Raising a 2-RDM bound without knowing the answer: 8 electrons in 7 orbitals of MnH(CO)₃ with its Mn–H bond stretched to 4.10 Å

MnH(CO)₃, tetrahedral at the metal, with its Mn–H bond stretched from 1.67 to 4.10 Å. We keep 8 electrons in 7 localized RHF/6-31G orbitals, and freeze the other 60. Filled in the mean field: 1 = d(Mn), 2 = d′(Mn), 3 = d′′(Mn), 4 = s(H). Empty: 5 = s(Mn), 6 = d′′′(Mn), 7 = d′′′′(Mn).

H = Σ h_pq E_pq + ½ Σ (pq|rs)(E_pq E_rs − δ_qr E_ps), where E_pq = a_p†a_q + b_p†b_q, and a and b annihilate up and down electrons. Our bounds are for this finite model, defined by these rounded integrals, with h_pq = h_qp, (pq|rs) = (qp|rs) = (rs|pq) and all others zero. Repulsion integrals under 3 were replaced by their mean field. All energies are in millihartree.
h11 = −4174, h22 = −4053, h33 = −4053, h44 = −1530, h55 = −1979, h66 = −4317, h77 = −4317, h14 = −68, h15 = −295, h25 = 4, h26 = −4, h37 = −4, h45 = −190
(11|11) = 754, (11|22) = 668, (11|33) = 668, (11|44) = 162, (11|55) = 315, (11|66) = 744, (11|77) = 746, (22|22) = 692, (22|33) = 642, (22|44) = 158, (22|55) = 308, (22|66) = 706, (22|77) = 722, (33|33) = 692, (33|44) = 158, (33|55) = 307, (33|66) = 722, (33|77) = 705, (44|44) = 364, (44|55) = 198, (44|66) = 163, (44|77) = 163, (55|55) = 253, (55|66) = 320, (55|77) = 320, (66|66) = 848, (66|77) = 772, (77|77) = 848
(12|12) = 26, (13|13) = 26, (14|14) = 3, (15|15) = 15, (16|16) = 26, (17|17) = 25, (23|23) = 25, (25|25) = 6, (26|26) = 28, (27|27) = 20, (35|35) = 6, (36|36) = 20, (37|37) = 28, (45|45) = 42, (56|56) = 7, (57|57) = 7, (67|67) = 38
(11|14) = 15, (11|15) = 67, (11|26) = −10, (11|37) = −11, (11|45) = 44, (22|14) = 14, (22|15) = 58, (22|16) = −8, (22|25) = −4, (22|37) = 13, (22|45) = 42, (33|14) = 14, (33|15) = 58, (33|16) = 9, (33|26) = 12, (33|45) = 42, (44|14) = −15, (44|15) = 3, (44|45) = −66, (55|15) = 9, (55|45) = 15, (66|12) = −14, (66|14) = 14, (66|15) = 69, (66|25) = −4, (66|45) = 46, (77|12) = 12, (77|14) = 14, (77|15) = 69, (77|45) = 46
(12|16) = 5, (12|25) = 4, (12|26) = 4, (12|37) = −3, (12|56) = 3, (13|17) = 6, (13|27) = −4, (13|35) = 4, (13|36) = −4, (13|57) = 3, (13|67) = 12, (14|45) = 3, (16|26) = 6, (16|37) = −6, (16|56) = 4, (17|23) = 8, (17|27) = −6, (17|36) = −6, (17|57) = 4, (23|27) = −5, (23|36) = −5, (23|67) = −9, (26|37) = 4, (27|36) = 4

We want a good lower bound on the energy E of the lowest singlet, and will compare with a trial state only at the end. The variational 2-RDM (two-electron reduced density matrix) lower bound, or bootstrap, is a semidefinite program. Its unknowns are the one- and two-body moments (expectation values), and it minimizes ⟨H⟩ under conditions that the true state meets. The moments that it finds, the minimizer, need not be those of any state. They can be taken real, and averaged over spin rotations and the changes of orbitals' signs that leave H unchanged. We start with the sum rules ⟨N⟩ = 8, ⟨E_pq N⟩ = 8⟨E_pq⟩ and ⟨S²⟩ = 0, and with ⟨O†O⟩ ≥ 0 for every O that removes two electrons (the P condition), adds two (Q) or moves one (G). At each step we try further conditions, going on to larger ones, up to a limit, if none gains much. We shortlist them by their results, and from that list keep the cheapest that gains at least nine tenths as much as the best.

For orbital 1, say, α1 = a1†a1, β1 = b1†b1, α1′ = 1 − α1, n1 = E11, m1 = 2 − n1, S1 is its spin, and z1, s1 and d1 project on zero, single and double occupation. Numbers are computed in floating point unless they are called proved. Proved bounds are rounded outwards. Unproved energies and gains can be off by 1 in their last digit, as we round them so that they add up. Working uses the printed numbers, an expectation value given without working uses the unrounded moments, and a 0 may be a small number rounded.

Step 1. P, Q and G give −15477.114. We show a few of the moments, rounded, in units of 10⁻⁴.
moment | meaning | minimizer
n6 | electrons in d′′′(Mn) | 1117
n7 | electrons in d′′′′(Mn) | 1084
m1 | holes in d(Mn) | 828
n6n7 | electrons in d′′′(Mn) times electrons in d′′′′(Mn) | 1864
m1n6 | holes in d(Mn) times electrons in d′′′(Mn) | 1570
m1n7 | holes in d(Mn) times electrons in d′′′′(Mn) | 1556
S3·S7 | spin correlation of d′′(Mn) and d′′′′(Mn) | −50
S1·S6 | spin correlation of d(Mn) and d′′′(Mn) | −38
S2·S6 | spin correlation of d′(Mn) and d′′′(Mn) | −33
E62² | a pair from d′(Mn) to d′′′(Mn) | −2636
E73² | a pair from d′′(Mn) to d′′′′(Mn) | −2524
E61² | a pair from d(Mn) to d′′′(Mn) | −2024

Erdahl's T1 condition is ⟨O†O + OO†⟩ ≥ 0 for any sum O of products of three annihilators. The three-body terms cancel. T2 is like T1, but for products of a creator followed by two annihilators. The negative eigenvalues of the whole T1 matrix, over spin orbitals, add up to −5075 in those units, with most weight on products of the orbitals 145 (7%), 366 (6%), 277 (6%) and 177 (6%). Those of T2 add up to −30010, led by 6†27 (4%), 7†36 (4%), 3†17 (3%) and 2†16 (3%).

To find the numbered tests, we scan thousands of simple inequalities at the minimizer, and pick a few that it breaks, favouring short ones with a large estimated gain.

(1) This tests the spins and occupations of s(H), s(Mn) and d′′′(Mn) with the T2 operators u = b6†a4b5 and v = b6†b4a5, writing (u,v) for ⟨u†v + vu†⟩.
(u,u) = ⟨α4β5β6′ + α4′β5′β6⟩ = ⟨½ n5 − ¼ m4n5 + ¼ m4n6 − ¼ n5n6 − ⅓ S4·S5 + ⅓ S4·S6 − ⅓ S5·S6⟩ = ½(175) − ¼(269) + ¼(14) − ¼(296) − ⅓(−5) + ⅓(−9) − ⅓(−4) ≈ −50, which is already impossible
(v,v) = ⟨β4α5β6′ + β4′α5′β6⟩ = ⟨½ n5 − ¼ m4n5 + ¼ m4n6 − ¼ n5n6 − ⅓ S4·S5 − ⅓ S4·S6 + ⅓ S5·S6⟩ = ½(175) − ¼(269) + ¼(14) − ¼(296) − ⅓(−5) − ⅓(−9) + ⅓(−4) ≈ −47, which is already impossible
(u,v) = ⟨−a4†b5†b4a5⟩ = ⟨⅔ S4·S5⟩ = ⅔(−5) ≈ −3.3
For O = u + v, (O,O) = −50 + (−47) + 2(−3.3) ≈ −104, which is impossible.

(2) An odd number of electrons in s(H), s(Mn) and d′′′(Mn) leaves a net spin. With Y = m4 − n5 + n6 − 1 and T = S4 + S5 + S6, Y + 2Tz is odd, so its square is at least 1, and averaging over rotations gives 3Y² + 4T² ≥ 3.
⟨Y²⟩ = ⟨1 − m4 + 3 n5 − n6 + 2 z4 + 2 d5 + 2 d6 − 2 m4n5 + 2 m4n6 − 2 n5n6⟩ = 10000 − 139 + 3(175) − 1117 + 2(58) + 2(82) + 2(510) − 2(269) + 2(14) − 2(296) = 9467
⟨T²⟩ = ⟨¾ s4 + ¾ s5 + ¾ s6 + 2 S4·S5 + 2 S4·S6 + 2 S5·S6⟩ = ¾(23) + ¾(12) + ¾(97) + 2(−5) + 2(−9) + 2(−4) = 63
⟨3Y² + 4T² − 3⟩ = 3(9467) + 4(63) − 30000 = −1347, which is impossible.

T2′ extends T2 by letting each of its two squares add its own single annihilators, on any of the same orbitals, to O. Braces limit O to some orbitals. Three sets in braces give the orbitals for each of O's three factors. Doublet or quartet limits O to that spin. We can ask that a few orbitals have a positive reduced density matrix, with only the electron numbers and spins that the other orbitals can complete. Its higher moments are new unknowns, shared with any other condition on those orbitals.
A condition's cost is its number of Lagrange multipliers: one for an equation or inequality, and r(r + 1)/2 for each spin block with r rows, which makes 3724 for P, Q and G. Its least eigenvalue is that of its matrix at the current minimizer, in the moments' units, with a row for each distinct product of operators. Its gain is the rise in the bound when we add it and solve again. A density matrix has a row for each allowed state. Higher moments are chosen to make the least eigenvalue as large as possible, even where kept conditions share them.
To search for good orbitals for a type of condition, we estimate the gains of many choices, solve with up to three of the most promising, and list the best. Other candidates may just take the orbitals of a numbered test. In all we solve with 17 conditions, and list 9.
condition | cost | least eigenvalue | gain
(1) alone | 1 | – | 0.771
(2) alone | 1 | – | 0.634
(1) with any coefficients | 3 | −52 | 0.772
quartet T1 on {1,2,3,4,5} | 55 | −41 | 0.704
T1 on {4}{4,5}{1,2,3,4} | 61 | −49 | 0.965
T2′ on {1,5} | 81 | −22 | 0.055
density matrix of {1,2,6} | 105 | −21 | 1.492
(2) for every choice of orbitals | 105 | – | 0.948
T2′ on {3,7}†{1,6}{3,7} | 336 | −269 | 1.252
We keep the density matrix of {1,2,6}, and the bound rises to −15475.622.

Step 2. From here on we mostly pick moments that have changed a lot, or that a test below depends on.
moment | meaning | last minimizer | minimizer
n5 | electrons in s(Mn) | 175 | 160
m1m2 | holes in d(Mn) times holes in d′(Mn) | 887 | 482
m4n7 | holes in s(H) times electrons in d′′′′(Mn) | 12 | 8
S1·S2 | spin correlation of d(Mn) and d′(Mn) | 2 | −49
E63² | a pair from d′′(Mn) to d′′′(Mn) | −1146 | −1341

The negative eigenvalues of T1 add up to −4106, led by 345 (8%), 366 (7%), 145 (7%) and 177 (6%). Those of T2 add up to −24082, led by 7†36 (5%), 3†17 (4%), 1†36 (3%) and 3†27 (3%).

(3) This tests the spins and occupations of s(H), s(Mn) and d′′′′(Mn) with the T2 operators u = b7†a4b5 and v = b7†b4a5.
(u,u) = ⟨α4β5β7′ + α4′β5′β7⟩ = ⟨½ n5 − ¼ m4n5 + ¼ m4n7 − ¼ n5n7 − ⅓ S4·S5 + ⅓ S4·S7 − ⅓ S5·S7⟩ = ½(160) − ¼(249) + ¼(8) − ¼(266) − ⅓(−4) + ⅓(−3) − ⅓(−4) ≈ −45, which is already impossible
(v,v) = ⟨β4α5β7′ + β4′α5′β7⟩ = ⟨½ n5 − ¼ m4n5 + ¼ m4n7 − ¼ n5n7 − ⅓ S4·S5 − ⅓ S4·S7 + ⅓ S5·S7⟩ = ½(160) − ¼(249) + ¼(8) − ¼(266) − ⅓(−4) − ⅓(−3) + ⅓(−4) ≈ −46, which is already impossible
(u,v) = ⟨−a4†b5†b4a5⟩ = ⟨⅔ S4·S5⟩ = ⅔(−4) ≈ −2.7
For O = u + v, (O,O) = −45 + (−46) + 2(−2.7) ≈ −96, which is impossible.

(4) An odd number of electrons in s(H), s(Mn) and d′′′′(Mn) leaves a net spin. With Y = m4 − n5 + n7 − 1 and T = S4 + S5 + S7, Y + 2Tz is odd, so 3Y² + 4T² ≥ 3.
⟨Y²⟩ = ⟨1 − m4 + 3 n5 − n7 + 2 z4 + 2 d5 + 2 d7 − 2 m4n5 + 2 m4n7 − 2 n5n7⟩ = 10000 − 130 + 3(160) − 1018 + 2(51) + 2(74) + 2(466) − 2(249) + 2(8) − 2(266) = 9500
⟨T²⟩ = ⟨¾ s4 + ¾ s5 + ¾ s7 + 2 S4·S5 + 2 S4·S7 + 2 S5·S7⟩ = ¾(27) + ¾(11) + ¾(86) + 2(−4) + 2(−3) + 2(−4) = 71
⟨3Y² + 4T² − 3⟩ = 3(9500) + 4(71) − 30000 = −1216, which is impossible.

We solve with 16 conditions, and list 10.
condition | cost | least eigenvalue | gain
(3) alone | 1 | – | 0.571
T2 on {7}†{4}{5} | 4 | −51 | 0.581
T2′ on {1,5} | 81 | −8.9 | 0.014
(4) for every choice of orbitals | 105 | – | 0.725
density matrix of {4,5,7} | 105 | −3.8 | 0.886
T2′ on {3,7}†{1,6}{3,7} | 336 | −269 | 0.952
quartet T1 | 630 | −37 | 0.688
T2 on {2,3,7}†{1,6}{3,6,7} | 681 | −251 | 1.106
T1 on {1,3}{1,4,7}{3,5,6,7} | 808 | −141 | 0.966
density matrix of {1,3,6,7} | 902 | −10 | 3.776
We keep the density matrix of {1,3,6,7}, and the bound rises to −15471.846.

Step 3.
moment | meaning | last minimizer | minimizer
n5 | electrons in s(Mn) | 160 | 147
z4 | s(H) empty | 51 | 45
m1m3 | holes in d(Mn) times holes in d′′(Mn) | 1002 | 276
n6n7 | electrons in d′′′(Mn) times electrons in d′′′′(Mn) | 1649 | 645
E72² | a pair from d′(Mn) to d′′′′(Mn) | −1295 | −1522

The negative eigenvalues of T1 add up to −1617, led by 145 (12%), 345 (12%), 267 (6%) and 277 (6%). Those of T2 add up to −9026, led by 7†45 (4%), 2†36 (3%), 3†27 (3%) and 6†45 (3%).

(5) An odd number of electrons in d′′(Mn) and s(Mn) leaves a net spin. With Y = m3 + 2 m4 − n5 − 1 and T = S3 − S5, Y + 2Tz is odd, so 3Y² + 4T² ≥ 3.
⟨Y²⟩ = ⟨1 − m3 + 3 n5 + 2 z3 + 8 z4 + 2 d5 + 4 m3m4 − 2 m3n5 − 4 m4n5⟩ = 10000 − 458 + 3(147) + 2(190) + 8(45) + 2(68) + 4(6) − 2(158) − 4(220) = 9687
⟨T²⟩ = ⟨¾ s3 + ¾ s5 − 2 S3·S5⟩ = ¾(79) + ¾(12) − 2(5) ≈ 58
⟨3Y² + 4T² − 3⟩ = 3(9687) + 4(58) − 30000 = −707, which is impossible.

(6) This tests the spins and occupations of s(H), s(Mn) and d′′′′(Mn) with the T2 operators u = b7†b4a5, v = b7†a4b5 and w = b5†b4a7.
(u,u) = ⟨β4α5β7′ + β4′α5′β7⟩ = ⟨½ n5 − ¼ m4n5 + ¼ m4n7 − ¼ n5n7 − ⅓ S4·S5 − ⅓ S4·S7 + ⅓ S5·S7⟩ = ½(147) − ¼(220) + ¼(25) − ¼(227) − ⅓(−4) − ⅓(−10) + ⅓(−7) ≈ −29.7, which is already impossible
(v,v) = ⟨α4β5β7′ + α4′β5′β7⟩ = ⟨½ n5 − ¼ m4n5 + ¼ m4n7 − ¼ n5n7 − ⅓ S4·S5 + ⅓ S4·S7 − ⅓ S5·S7⟩ = ½(147) − ¼(220) + ¼(25) − ¼(227) − ⅓(−4) + ⅓(−10) − ⅓(−7) ≈ −32, which is already impossible
(w,w) = ⟨β4β5′α7 + β4′β5α7′⟩ = ⟨½ n7 + ¼ m4n5 − ¼ m4n7 − ¼ n5n7 − ⅓ S4·S5 − ⅓ S4·S7 + ⅓ S5·S7⟩ = ½(739) + ¼(220) − ¼(25) − ¼(227) − ⅓(−4) − ⅓(−10) + ⅓(−7) ≈ 364
(u,v) = ⟨−a4†b5†b4a5⟩ = ⟨⅔ S4·S5⟩ = ⅔(−4) ≈ −2.7
(u,w) = ⟨−a7†b7†b5a5⟩ = ⟨−½ E75²⟩ = −½(113) = −56.5
(v,w) = 0
For O = 8u + 6v + w, (O,O) = 64(−29.7) + 36(−32) + 364 + 96(−2.7) + 16(−56.5) + 12(0) = −3852, which is impossible.

We solve with 32 conditions, and list 12. From a long list like this one we also drop some at random, but never the best of all.
condition | cost | least eigenvalue | gain
T2 on {5,7}†{4}{5,7} | 46 | −47 | 0.367
density matrix of {3,4,5} | 105 | −1.6 | 0.163
(5) for every choice of orbitals | 105 | – | 0.154
(6) for every choice of orbitals | 210 | – | 0.444
T2′ on {2,6}†{3}{1,2,6} | 231 | −49 | 0.115
T2′ on {4,5,7} | 606 | −49 | 0.401
T2 on {2,3,7}†{1,6}{3,6,7} | 681 | 12 | 0.000
density matrices of {1,4,5,7} and {4,5,6,7} | 1804 | −1.2 | 1.379
T1 on {1,2,3,4,5,7} | 2695 | −72 | 0.993
T2 on {1,2,3,6,7}†{2,3,6}{2,3,7} | 2950 | −71 | 0.363
quartet T2 on {1,2,3,6,7}†{1,3,4,5,6,7}{2,3,4,5,6,7} | 5565 | −88 | 1.371
all of T1 | 6958 | −92 | 1.424
The last addition has cut the gain of T2 on {2,3,7}†{1,6}{3,6,7} from 1.106 to 0.000. We keep the density matrices of {1,4,5,7} and {4,5,6,7}, and the bound rises to −15470.467.

Step 4.
moment | meaning | last minimizer | minimizer
n7 | electrons in d′′′′(Mn) | 739 | 641
z3 | d′′(Mn) empty | 190 | 158
m1n5 | holes in d(Mn) times electrons in s(Mn) | 229 | 49
n5n7 | electrons in s(Mn) times electrons in d′′′′(Mn) | 227 | 61
E65² | a pair from s(Mn) to d′′′(Mn) | 124 | 51

The negative eigenvalues of T1 add up to −575, led by 345 (12%), 267 (9%), 277 (9%) and 145 (8%). Those of T2 add up to −4676, led by 3†27 (4%), 2†36 (4%), 1†27 (3%) and 2†37 (3%).

(7) An orbital that is empty or doubly occupied acts as a spin ½ (Anderson's pseudospin), which adding a pair flips. W = ¼[(n2 − 1)(n3 − 1) + (E23² + E32²)] is a product of the pseudospins of d′(Mn) and d′′(Mn). It is ¼ or −¾ if neither is singly occupied, and otherwise 0. So W ≤ ¼(1 − s3).
⟨¼(1 − s3) − W⟩ = ⟨¼ m2 + ½ z3 − ¼ m2m3 − ½ E32²⟩ = ¼(386) + ½(158) − ¼(280) − ½(227) = −8, which is impossible.

(8) This tests the amplitude for moving a pair from d(Mn) to d′′′′(Mn) with the T2 operators u = b7†a3a7, v = b1†a2a7, w = b2†a2a7 and x = b7†a1a2.
(u,u) = ⟨α3α7β7′ + α3′α7′β7⟩ = ⟨½ n7 − d7 + ⅔ S3·S7⟩ = 6
(v,v) = ⟨β1′α2α7 + β1α2′α7′⟩ = ⟨½ m2 − ¼ m1m2 + ¼ m1n7 − ¼ m2n7 + ⅓ S1·S2 + ⅓ S1·S7 + ⅓ S2·S7⟩ = 145
(w,w) = ⟨α2β2′α7 + α2′β2α7′⟩ = ⟨½ m2 − z2 + ⅔ S2·S7⟩ = 22
(x,x) = ⟨α1α2β7′ + α1′α2′β7⟩ = ⟨1 − ½ m1 − ½ m2 − ½ n7 + ¼ m1m2 + ¼ m1n7 + ¼ m2n7 + ⅓ S1·S2 + ⅓ S1·S7 + ⅓ S2·S7⟩ = 9589
(u,v) = ⟨−a2†b7†b1a3⟩ = ⟨−⅙ E21E73 − ⅓ E71E23⟩ = 31
(u,w) = ⟨−a2†b7†b2a3⟩ = ⟨⅙ E73m2 − ⅓ E72E23⟩ = 2
(u,x) = ⟨a3†a7†a2a1⟩ = ⟨⅙ E31E72 − ⅙ E71E32⟩ = 28
(v,w) = ⟨b2†b1α2′ − b2†b1α7⟩ = ⟨½ m2E21 − ⅓ E21n7 − ⅙ E71E27⟩ = 17
(v,x) = ⟨a7†b7†b1a1⟩ = ⟨½ E71²⟩ = −898
(w,x) = ⟨a7†b7†b2a1⟩ = ⟨½ E71E72⟩ = 242
For O = 10u − 8v + 8w − x, (O,O) = 100(6) + 64(145) + 64(22) + 9589 − 160(31) + 160(2) − 20(28) − 128(17) + 16(−898) − 16(242) = −4739, which is impossible.

We solve with 10 conditions, and list 7.
condition | cost | least eigenvalue | gain
(8) with any coefficients | 10 | −21 | 0.081
(7) for every choice of orbitals | 42 | – | 0.007
T2 on {1,2,7}†{1,7}{2,3} | 378 | −25 | 0.111
T2′ on {2,3,6} | 606 | −37 | 0.071
density matrix of {1,2,3,6} | 902 | −1.8 | 0.983
all of T1 | 6958 | −56 | 0.370
T2 on {1,2,3,6,7} | 9150 | −110 | 1.051
We keep the density matrix of {1,2,3,6}, and the bound rises to −15469.484.

Step 5.
moment | meaning | last minimizer | minimizer
n7 | electrons in d′′′′(Mn) | 641 | 488
m2n7 | holes in d′(Mn) times electrons in d′′′′(Mn) | 608 | 372
n6n7 | electrons in d′′′(Mn) times electrons in d′′′′(Mn) | 563 | 303
E32² | a pair from d′(Mn) to d′′(Mn) | 227 | 182
E73E26 | electrons from d′′(Mn) to d′′′′(Mn) and from d′′′(Mn) to d′(Mn) | 42 | −28

The negative eigenvalues of T1 add up to −298, led by 267 (17%), 145 (12%), 456 (11%) and 345 (10%). Those of T2 add up to −1872, led by 7†37 (4%), 2†37 (4%), 3†37 (4%) and 7†27 (4%).

We solve with 7 conditions, and list 5.
condition | cost | least eigenvalue | gain
quartet T1 | 630 | −9.0 | 0.065
density matrix of {1,2,3,7} | 902 | −1.1 | 0.393
T2′ on {1,2,3,7}†{3,7}{1,2,3,6,7} | 3181 | −53 | 0.157
all of T1 | 6958 | −30 | 0.118
T2′ on {1,2,3,5,6,7}†{1,2,3,6,7}{1,2,3,5,6,7} | 28848 | −111 | 0.499
We keep T2′ on {1,2,3,5,6,7}†{1,2,3,6,7}{1,2,3,5,6,7}, and the bound rises to −15468.985.

We stop here, as the conditions' gains have become small next to their total so far.

How much is still missing? The bound has risen by 8.129, while the sum of T2's negative eigenvalues, in units of 10⁻⁴, has gone from −30010 to −69. But that sum can't see what T2 itself misses, so a small one doesn't mean a small gap. To know, we need an upper bound.
A configuration lists the number of electrons in each orbital. The upper bound comes from a trial state, here the lowest singlet eigenvector, at −15468.678. Its main configurations, with their weights rounded down, are 2222000 95.7%, 0222020 0.84%, 0222002 0.78%, 2022020 0.58%, 2202002 0.52%, 2202020 0.35%. So the gap was 8.436 and is now 0.307, with 96% of it closed.

These five additions cost 32561. Leaving out each addition in turn would lose 0.000, 0.168, 0.072, 0.195 and 0.499. So the density matrix of {1,2,6} could now be dropped. For comparison, P, Q and G would leave 2.728 with all of T1 at a cost of 6958, or 0.690 with all of T2′ at a cost of 74781.

For the conditions that we kept, the Lagrange multipliers write H as a constant plus terms with nonnegative expectation values (a sum-of-squares certificate, too long to print). Rounding them and the trial state, checking in exact arithmetic and rounding the result outwards proves −15468.986 ≤ E ≤ −15468.677.
Evaluating the certificate in the trial state shows where the remaining gap is, rounded so as to add up: 0.041 in P, 0.007 in Q, 0.022 in G, 0.001 in the density matrix of {1,2,6}, 0.034 in the density matrix of {1,3,6,7}, 0.011 in the density matrices of {1,4,5,7} and {4,5,6,7}, 0.022 in the density matrix of {1,2,3,6} and 0.169 in T2′ on {1,2,3,5,6,7}†{1,2,3,6,7}{1,2,3,5,6,7}.